Second-order perturbation theory made rigorous: a lower bound on the ³P° energy of Hg⁷⁴⁺

In Hg⁷⁴⁺, N = 6 electrons move around a fixed nucleus of charge Z = 80. In atomic units their nonrelativistic Hamiltonian is H = Σ h_i + Σ 1/r_ij, with h = −½∇² − Z/r and the second sum over the 15 pairs. We bound E, the lowest energy with total spin S = 1, orbital angular momentum L = 1 and odd parity, in the continuum and not just in a basis set. H conserves those and the z components of S and L, so we fix them all. States and levels of H always mean those of this sector. Working is shown rounded, but the final bounds have been verified in interval arithmetic from the exact integrals. Bounds on E are rounded outwards, and the windows between them come from the printed numbers. Some other working uses unrounded values, so its last digits may not match, and a number printed as zero may only be small.

Shells and pairs
The levels of h are −Z²/2n², which is −3200 for the K shell (1s) and −800 for the L shell (2s and 2p). Call everything orthogonal to them external, or X. There h ≥ −Z²/18 = −355.6. The lowest occupation of the shells is K²L⁴, with a one-electron energy of −(3/2)Z² = −9600. Its only ³P° term comes from the configuration 1s² 2s 2p³. Call it Φ. Here are the hydrogenic pair states ψ, with the mean number of pairs that Φ has in each. The last column is the squared norm of the part of ψ/r₁₂ in which both electrons are external.
pair | number | ⟨r₁₂⟩ | ⟨1/r₁₂⟩ | both external
1s² ¹S | 1 | 0.02734 | 50.00 | 1226
1s2s ¹S | 1/2 | 0.07713 | 18.55 | 233
1s2s ³S | 3/2 | 0.07827 | 15.03 | 6.32
1s2p ¹P° | 3/2 | 0.06385 | 20.79 | 121
1s2p ³P° | 9/2 | 0.06727 | 18.06 | 28.0
2s² ¹S | 0 | 0.1058 | 12.03 | –
2s2p ¹P° | 1/2 | 0.08408 | 15.31 | 82.1
2s2p ³P° | 5/2 | 0.1113 | 10.62 | 10.2
2p² ¹S | 2/3 | 0.08540 | 17.34 | 210
2p² ³P | 3/2 | 0.09023 | 13.12 | 23.1
2p² ¹D | 5/6 | 0.08830 | 14.81 | 82.2
The pairs 2s² ¹S and 2p² ¹S have the same symmetry. The element between them is 0.02360 for r₁₂.

The upper bound
Summed over the pairs, the repulsion is 50.00 + (1/2)·18.55 + (3/2)·15.03 + (3/2)·20.79 + (9/2)·18.06 + (1/2)·15.31 + (5/2)·10.62 + (2/3)·17.34 + (3/2)·13.12 + (5/6)·14.81 = 272.1, so the hydrogenic state has the energy −9327.9. With Z − q in place of Z in its orbitals, it has −(3/2)(Z² − q²) + 3.401(Z − q). That is least at q = 1.13, and gives E ≤ −9329.8. Hydrogenic orbitals with the separate charges 79.6 for 1s, 78.4 for 2s and 77.4 for 2p, made orthogonal in order of n, give E ≤ −9331.2.

Floors under the other states
Bazley's inequality says that 1/r₁₂ ≥ Π(Π r₁₂ Π)⁻¹Π for any projector Π on pair states. For each pair we may choose Π according to where the other electrons are, since that commutes with everything that acts on the pair. Take Π to project on the KK, KL or LL pair states, whichever makes the number of K electrons 2. The resulting Hamiltonian conserves the occupation of the shells. With two K electrons, each pair within the K and L shells keeps a repulsion of 1/⟨r₁₂⟩. The exception is 2s² ¹S with 2p² ¹S, whose 2 × 2 matrix has to be inverted. That gives them 10.07 and 12.48, with −2.783 between them. All other pairs keep nothing.

In K²L³X, the K and L electrons must have spin 1/2 or 3/2. Of such terms, 1s² 2s² 2p with 1s² 2p³ ²P° keeps the least repulsion, 36.57 + 12.96 + 3·12.78 + (1/2)·15.66 + (3/2)·14.87 + 10.07 + (1/2)·11.89 + (3/2)·8.982 = 147.5 in 1s² 2s² 2p, likewise 161.3 in 1s² 2p³, and −2.3 between them. The lower eigenvalue of that matrix is 147.1. In the same way, each other occupation that occurs in the sector has a floor under its energy.
occupation | one-electron energy ≥ | lowest term | repulsion kept | floor
K²L³X | −9155.6 | 1s² 2s² 2p with 1s² 2p³ ²P° | 147.1 | −9008.4
K²L²X² | −8711.1 | 1s² 2s² with 1s² 2p² ¹S | 97.3 | −8613.8
KL⁵ | −7200.0 | – | 0 | −7200.0
KL⁴X | −6755.6 | – | 0 | −6755.6
KL³X² | −6311.1 | – | 0 | −6311.1
L⁶ | −4800.0 | – | 0 | −4800.0
L⁵X | −4355.6 | – | 0 | −4355.6
L⁴X² | −3911.1 | – | 0 | −3911.1
Of the remaining occupations that symmetry doesn't rule out, K²LX³ has the lowest floor, −8204.4.
Φ itself keeps a repulsion of 215.4, for an energy of −9384.6. So far, then, E ≥ −9384.7.

Treating Φ exactly
We needn't give up any repulsion in Φ. Let μ = ⟨Φ|H|Φ⟩ = −9327.9, and let R = (H − μ)Φ be the residual. Divide the states orthogonal to Φ into parts, such that H is at least the operator that equals μ + g_c on part c, and let w_c be the squared norm of R in that part. For a state aΦ + Σ χ_c, completing the square in each χ_c gives
⟨H − μ + x⟩ ≥ x|a|² + Σ [2 Re(a⟨χ_c|R⟩) + (x + g_c)|χ_c|²] ≥ [x − Σ w_c/(x + g_c)]|a|².
So E ≥ μ − x whenever every x + g_c is positive and x ≥ Σ w_c/(x + g_c). This is the Feshbach–Schur, or Löwdin, bound. Each gap g_c is a floor less μ.

Since Φ is an eigenstate of Σ h_i, R is just the part of (Σ 1/r_ij)Φ that is orthogonal to Φ. Its weight in K²L²X² is (1/2)·82.1 + (5/2)·10.2 + (2/3)·210 + (3/2)·23.1 + (5/6)·82.2 = 310. Its weight in K²L³X can be estimated from the spherical mean Y(r) of the potential that an outer electron feels from the others. The external part of Y times its orbital has a squared norm of ⟨Y²⟩ less the part within K and L, which is 6288 − 5522 = 766 for 2s and 7262 − 6541 = 721 for 2p. That adds up to 2928 over the outer electrons, and with exchange and the other moves it is 2432. Its whole squared norm is the variance σ² = 5120, and the lowest gap is g = 319.5. Temple's inequality would give x = σ²/g = 16.0. Our inequality with a single part needs x(x + 319.5) = 5120, or x = 15.3. But not all of R lies at the lowest floor. With one part for each occupation, x = 8.5:
part | weight w | gap g | w/(x + g)
K²L³X | 2432 | 319.5 | 7.4
K²L²X² | 310 | 714.1 | 0.4
KL⁵ | 121 | 2128 | 0.1
KL⁴X | 553 | 2572 | 0.2
KL³X² | 433 | 3017 | 0.1
L⁶ | 3.73 | 4528 | 0.0
L⁵X | 40.0 | 4972 | 0.0
L⁴X² | 1226 | 5417 | 0.2

Step 1
We can divide a part further by the hydrogenic shell n of its external electrons, counting the continuum as n = ∞. Beyond shell n, each has h ≥ −Z²/2(n + 1)². At each step we try separating the next shell wherever we can, as far as n = 4 for one external electron and n = 3 for two.

Fixing the angular momentum l of a lone external electron fixes the parity of the others and limits their L, which can rule out their lowest term. In each part of K²L³X that isn't yet divided by l, we try separating the l with the most weight among those that would raise the floor.

The Hamiltonian H′ behind the floors discards D = H − H′ ≥ 0, whose mean in Φ is Δ = 272.1 − 215.4 = 56.7. With P = |Φ⟩⟨Φ|, our bound amounts to dropping (1 − P)D(1 − P). If we drop (1 − τP)D(1 − τP) instead, R is multiplied by τ, and Φ loses (1 − τ)²Δ. Writing s = Σ w_c/(x + g_c), the condition becomes x ≥ (1 − τ)²Δ + τ²s, which at the best τ is x ≥ sΔ/(s + Δ).

Of the seven divisions that we try, we list the best two.
try | x falls by
separate n = 3 in K²L³X | 1.6
separate n = 3 in K²L²X² | 0.1
use the discarded repulsion | 1.1
So we separate n = 3 in K²L³X. Then x = 6.9, with:
part | weight w | gap g | w/(x + g)
K²L³X with n = 3 for X | 812 | 319.5 | 2.5
K²L³X with n ≥ 4 for X | 1620 | 475.0 | 3.4

Step 2
The floors don't need any repulsion in Φ. So where Π would put a pair's electron back in the L shell to make K²L⁴, we can instead project on pairs with that electron in shell n = 3. The largest eigenvalue of r₁₂ is under 13.62/Z with a K partner and 16.81/Z with an L partner, so that shell's floor in K²L³X rises by 80(2/13.62 + 3/16.81) = 26.0. But Φ then keeps only its KK repulsion, so Δ grows to 235.5.

Of the eight divisions that we try, we list the best one.
try | x falls by
separate n = 4 in K²L³X | 0.4
let the n = 3 electron of K²L³X feel the repulsion | 0.2
use the discarded repulsion | 0.7
So we use the discarded repulsion. Then x = 6.2, with s = 6.9.

Step 3
Of the eight divisions that we try, we list the best three.
try | x falls by
separate l = 1 in K²L³X with n = 3 for X | 0.0
separate n = 4 in K²L³X | 0.3
separate n = 3 in K²L²X² | 0.1
let the n = 3 electron of K²L³X feel the repulsion | −0.4
So we separate n = 4 in K²L³X. Then x = 5.9, with:
part | weight w | gap g | w/(x + g)
K²L³X with n = 4 for X | 230 | 475.0 | 0.5
K²L³X with n ≥ 5 for X | 1390 | 547.0 | 2.5

Step 4
Of the eight divisions that we try, we list the best three.
try | x falls by
separate l = 1 in K²L³X with n = 3 for X | 0.0
separate l = 1 in K²L³X with n ≥ 5 for X | 0.0
separate n = 3 in K²L²X² | 0.1
let the n = 3 electron of K²L³X feel the repulsion | −0.3
We keep a try only if it lowers x by at least 0.2, before rounding. Here none does, so we stop.

The proof
Take x = 5.9. The lowest gap of any state is 319.5, so every x + g_c is positive, and Σ w_c/(x + g_c) = 812.14/325.38 + 229.99/480.94 + 1390.1/552.94 + 309.60/720.00 + 121.46/2133.8 + 553.12/2578.3 + 433.34/3022.7 + 3.7300/4533.8 + 40.001/4978.3 + 1226.1/5422.7 = 6.57. With Δ = 56.69, that makes sΔ/(s + Δ) = 5.89 ≤ x. So E ≥ μ − 5.9, with μ ≥ −9328.0.

Result
−9333.9 ≤ E ≤ −9331.2. The window of 2.7 is 0.99% of the hydrogenic state's repulsion, where Bazley's inequality alone left 53.5. For comparison, we try the hydrogenic states of eight other terms, each at its best q. Four come out below our window, and the highest of those is 1s² 2s 2p³ ⁵S°. It has a repulsion of 3.319Z, so with q = 1.11 its energy is at most −9336.3. That proves that the lowest ³P° state lies at least 2.4 above the lowest ⁵S° state.